Lowest energy at 2 flux quanta per cell in a hexagonal lattice with plane group p31m

A spinless charge in the infinite plane has H = (−i∇ − A)² + V, with

V = 0.05 C₁ + 0.1 C₂
C₁ = sin(2x − y) − sin(x − 2y) − sin(x + y)
C₂ = cos 2x + cos 2y + cos(2x − 2y)

The coordinates are the phases bᵢ·r of the cell's reciprocal basis, so ∇² = ∂x² + ∂x∂y + ∂y², with energies in units of ħ²b₁²/2m. Reciprocal vectors G = (h, j) have integer entries, and |G|² = h² + hj + j². Lengths are in units of 1/b₁. The field B = curl A is uniform, and B times the cell's area is 2π × 2. Bound the bottom E₀ of the spectrum.

Bounds are rounded outwards (lower ones down, upper ones up) unless marked ≈, and the factors exp(−X/2) and √(1 − exp(−X)) below are rounded up. Percentages come from the printed numbers.

The cell's area is 4π²/√0.75, so B ≈ 0.2756644, and without V the Landau levels are (2n + 1)B. Term by term V ≥ −(0.05×3 + 0.1×3) = −0.45, and subdividing the cell proves V ≥ v = −0.206. Hence E₀ ≥ B + v ≥ 0.0696. By the diamagnetic inequality, E₀ is also at least its value with no field, which plane waves put above −0.0050. To mix the two, let K = (−i∇ − A)² ≥ B and write H = 0.9K + (0.1K + V). The bracket is at least the bottom of −0.1∇² + V, which plane waves put above −0.0405. So E₀ ≥ 0.9B − 0.0405 ≥ 0.2075, better than either.

Let P project on the lowest Landau level. It turns a wave exp(iG·r) into exp(−X/2) times a unitary, with X = |G|²/2B. These are the waves of V and V²:

wave | G² | sum of coefficients' sizes ≤ | X | exp(−X/2) ≤
C₁ | 3 | 3 | 5.44 | 0.066
C₂ | 4 | 3 | 7.26 | 0.027
C₃ = cos(2x − y) + cos(x − 2y) + cos(x + y) | 3 | 3 | 5.44 | 0.066
C₄ = sin(3x − 2y) + sin(3x − y) − sin(2x − 3y) − sin(2x + y) − sin(x − 3y) − sin(x + 2y) | 7 | 6 | 12.7 | 0.002
C₅ = cos 3x + cos 3y + cos(3x − 3y) | 9 | 3 | 16.3 | 0.001
C₆ = cos(4x − 2y) + cos(2x − 4y) + cos(2x + 2y) | 12 | 3 | 21.8 | 0.001
C₇ = sin(4x − 3y) + sin(4x − y) − sin(3x − 4y) − sin(3x + y) − sin(x − 4y) − sin(x + 3y) | 13 | 6 | 23.6 | 0.001
C₈ = cos 4x + cos 4y + cos(4x − 4y) | 16 | 3 | 29.0 | 0.001

So ‖PVP‖ ≤ 0.15×0.066 + 0.3×0.027 = 0.018. Each wave leaks out of the level with amplitude √(1 − exp(−X)), so the squared coupling to higher levels is at most (0.15×0.998 + 0.3×1)² ≤ 0.2023. It's also at most ‖PV²P‖, and
V² = 0.01875 + 0.01 C₂ − 0.0025 C₃ − 0.005 C₄ + 0.0025 C₅ + 0.00875 C₆ + 0.005 C₇ + 0.005 C₈
makes that at most 0.01875 + 0.03×0.027 + 0.0075×0.066 + 0.03×0.002 + 0.0075×0.001 + 0.02625×0.001 + 0.03×0.001 + 0.015×0.001 ≤ 0.0202. The two blocks of H are at least B − 0.018 ≥ 0.25766 and 3B + v ≥ 0.62099. The 2×2 matrix with that diagonal and squared coupling 0.0202 gives E₀ ≥ 0.2086, the best so far. From above, the level's Gaussian state damps each wave by exp(−X). Centred at (0, 2/3)π, where C₁ ≈ −2.60 and C₂ ≈ 0, it gives E₀ ≤ 0.2752.

The unitaries for (1, 0) and (0, 1) commute up to exp(±2πi × 1/2), so they reduce to 2×2 clock and shift matrices, times phases exp(iθ₁) and exp(iθ₂). Now let P keep N levels. At each θ, Ritz's method gives an upper bound. Any E < (2N + 1)B + v is a lower one if no eigenvalue falls below it on subtracting [PV²P − (PVP)²]/[(2N + 1)B + v − E] (Schur). The best state's energy is stationary in θ, so a grid of half-spacing δ misses it by at most ½Σ|V(G)|(|h| + |j|)²δ² ≈ 1.75δ², an allowance that the lower bounds include.

N | (2N + 1)B + v | E₀ ≥ | E₀ ≤ | width/(B − E₀) | allowance for θ | time
1 | 0.62 | 0.2205 | 0.2684 | 371% | 0.0015 | 0.97 s
2 | 1.17 | 0.2468 | 0.2683 | 167% | 0.0015 | 1.0 s
4 | 2.27 | 0.2574 | 0.2674 | 78% | 0.0015 | 1.2 s
8 | 4.48 | 0.2607 | 0.2649 | 33% | 0.0015 | 1.2 s
32 | 17.71 | 0.2611 | 0.2627 | 12% | 0.0015 | 8.1 s

So 0.2611 ≤ E₀ ≤ 0.2627, and the lattice lowers the energy by between 0.0129 and 0.0146. The table's percentages take B − E₀ as 0.0129. At other fields:

flux quanta | B | E₀ | B − E₀
0 | 0 | [−0.0050, −0.0049] | [0.0049, 0.0050]
1 | 0.13783 | [0.1259, 0.1321] | [0.0057, 0.0120]
2 | 0.2756644 | [0.2611, 0.2627] | [0.0129, 0.0146]
4 | 0.55133 | [0.4935, 0.4937] | [0.0576, 0.0579]